A one-dimensional cluster A₄B₂ with contact forces

The real line holds four bosons A of mass 9 and two bosons B of mass 1. H = Σpᵢ²/2mᵢ + Σgᵢⱼδ(xᵢ − xⱼ) over 15 pairs (ħ = 1), where g(AA) = 0, g(AB) = −2 and g(BB) = −1. Is A₄B₂ stable, and where is the bottom E of its spectrum?

Decimal bounds, including those on the margin of stability, are rounded outwards (lower ones down, upper ones up). Percentages come from the printed bounds.

A pair of reduced mass μ has the cusp exp(−κ|x|), with κ = −μg: κ(AA) = 0 × 9/2 = 0, κ(AB) = 2 × 9/10 = 9/5 and κ(BB) = 1 × 1/2 = 1/2. So AB is bound at −½ × 9/5 × 2 = −9/5 and B₂ is bound at −½ × 1/2 × 1 = −1/4.

Hall–Post: the internal kinetic energy is the sum of the pairs' relative ones with weights (mᵢ + mⱼ)/38, and each weight divides that pair's energy. That gives E ≥ −8 × (9/5)/(5/19) − (1/4)/(1/19) = −5947/100 = −59.4700.

Barta: E is at least the least Hψ/ψ of any positive ψ. The product ψ of the 15 cusps cancels every δ, and decays in each gap at the rate a = Σκ of the pairs spanning it. With vᵢ = −∂ᵢ ln ψ/mᵢ, the nine orderings up to reflection have
ordering | a | v | Hψ/ψ = −Σ½mv² | probability, rounded to sum to 1
AAAABB | 18/5, 36/5, 54/5, 72/5, 77/10 | −2/5, −2/5, −2/5, −2/5, 67/10, 77/10 | −5497/100 | 0.0421
AAABAB | 18/5, 36/5, 54/5, 77/10, 77/10 | −2/5, −2/5, −2/5, 31/10, 0, 77/10 | −3661/100 | 0.0787
AAABBA | 18/5, 36/5, 54/5, 77/10, 18/5 | −2/5, −2/5, −2/5, 31/10, 41/10, 2/5 | −1609/100 | 0.1684
AABAAB | 18/5, 36/5, 77/10, 77/10, 77/10 | −2/5, −2/5, −1/2, 0, 0, 77/10 | −3121/100 | 0.1104
AABABA | 18/5, 36/5, 77/10, 77/10, 18/5 | −2/5, −2/5, −1/2, 0, 41/10, 2/5 | −1069/100 | 0.2362
AABBAA | 18/5, 36/5, 77/10, 36/5, 18/5 | −2/5, −2/5, −1/2, 1/2, 2/5, 2/5 | −313/100 | 0.1263
ABAAAB | 18/5, 77/10, 77/10, 77/10, 77/10 | −2/5, −41/10, 0, 0, 0, 77/10 | −3877/100 | 0.1033
ABAABA | 18/5, 77/10, 77/10, 77/10, 18/5 | −2/5, −41/10, 0, 0, 41/10, 2/5 | −73/4 | 0.1104
BAAAAB | 77/10, 77/10, 77/10, 77/10, 77/10 | −77/10, 0, 0, 0, 0, 77/10 | −5929/100 | 0.0242
The least value, in BAAAAB, proves E ≥ −5929/100 = −59.2900. The probabilities go as 1/Πa, halved for AABBAA, ABAABA and BAAAAB with no separate mirror image, and averaging with their unrounded values gives E ≤ −21.7231.

The v need not be a gradient. Squaring ∂ᵢ + mᵢvᵢ proves E ≥ −max Σ½mv² whenever the separation speeds of two neighbours, before and after their exchange, add up to at least −2g: 0 for AA, 4 for AB and 2 for BB. The optimum rounds to this, with v reversed and negated in mirror images.
ordering | v | Σ½mv²
AAAABB | −0.31, −0.31, −0.31, −0.31, 5.06, 6.06 | 32.8934
AAABAB | −0.64, −0.64, −0.64, 2.32, 0.95, 6.43 | 32.9545
AAABBA | −0.83, −0.83, −0.83, 2.33, 3.33, 1.85 | 32.9603
AABAAB | −0.98, −0.98, −0.39, 0.65, 0.65, 6.39 | 32.9382
AABABA | −1.19, −1.19, −0.51, 0.33, 3.48, 1.74 | 33.0444
AABBAA | −1.35, −1.35, −0.5, 0.5, 1.35, 1.35 | 33.055
ABAAAB | −1.34, −3.08, 0.33, 0.33, 0.33, 6.09 | 32.8376
ABAABA | −1.56, −3.32, 0, 0, 3.32, 1.56 | 32.9248
BAAAAB | −5.74, 0, 0, 0, 0, 5.74 | 32.9476
In AAAABB, for instance, AA has 2 × 0 = 0, AB has 5.37 − 1.37 = 4 with AAABAB and BB has 2 × 1 = 2. Hence E ≥ −33.055.

For an upper bound, let the rate in a gap depend freely on the two groups that it separates: a = 8.8 for A–A₃B₂, 6.3 for B–A₄B, 13.6 for A₂–A₂B₂, 12 for AB–A₃B, 12 for B₂–A₄, 14.7 for A₃–AB₂ and 13.9 for A₂B–A₂B.
ordering | probability, rounded to sum to 1 | v | Σ½mv² | contacts Σga
AAAABB | 0.1364 | −44/45, −8/15, −11/90, 0.3, 5.7, 6.3 | 42.14 | −24 − 6.3 = −30.3
AAABAB | 0.1364 | −44/45, −8/15, −11/90, 2.7, 19/30, 6.3 | 30.94 | −29.4 − 24 − 12.6 = −66
AAABBA | 0.0977 | −44/45, −8/15, −11/90, 2.7, 3.2, 44/45 | 18.72 | −29.4 − 12 − 17.6 = −59
AABAAB | 0.1443 | −44/45, −8/15, −0.3, 19/90, 19/30, 6.3 | 27.48 | −27.2 − 27.8 − 12.6 = −67.6
AABABA | 0.1033 | −44/45, −8/15, −0.3, 19/90, 3.2, 44/45 | 15.25 | −27.2 − 27.8 − 24 − 17.6 = −96.6
AABBAA | 0.0456 | −44/45, −8/15, −0.3, 0.3, 8/15, 44/45 | 11.25 | −27.2 − 13.9 − 27.2 = −68.3
ABAAAB | 0.1635 | −44/45, −3.2, −19/90, 19/90, 19/30, 6.3 | 31.47 | −17.6 − 24 − 12.6 = −54.2
ABAABA | 0.0586 | −44/45, −3.2, −19/90, 19/90, 3.2, 44/45 | 19.25 | −17.6 − 24 − 24 − 17.6 = −83.2
BAAAAB | 0.1142 | −6.3, −19/30, −19/90, 19/90, 19/30, 6.3 | 43.70 | −12.6 − 12.6 = −25.2
The unrounded entries give E ≤ −29.2413, and sums of 3, 8 and 24 such functions, which lack in–out correlation between identical particles, give −29.4572, −29.6731 and −29.7926 (1.2 s).

Against E ≤ −29.7926, relative gaps are 100% for Hall–Post, 99% for Barta and 11% for the unrounded v, whose bound is −32.9263 (30 ms). Uncertified, the optimum's multipliers (and the trial state) give probability 0.165 (0.170) to ABAAAB, 0.141 (0.143) to AABAAB and 0.199 (0.142) to AAAABB, the trial state's three likeliest orderings, while ⟨δ⟩ is 3.07 (3.90) for AA, 3.93 (3.54) for AB and 2.91 (2.71) for BB.

The same bound on the fragments gives thresholds of at least −21.6748 for A + A₃B₂, at least −13.9643 for B + A₄B, at least −12.1285 for A₂ + A₂B₂, at least −10.9412 for AB + A₃B, at least −10.0288 for A₂B + A₂B, at least −4.6999 for A₃ + AB₂ and −1/4 for B₂ + A₄. So A₄B₂ is stable, by at least 8.1178, or about 27% of |E|.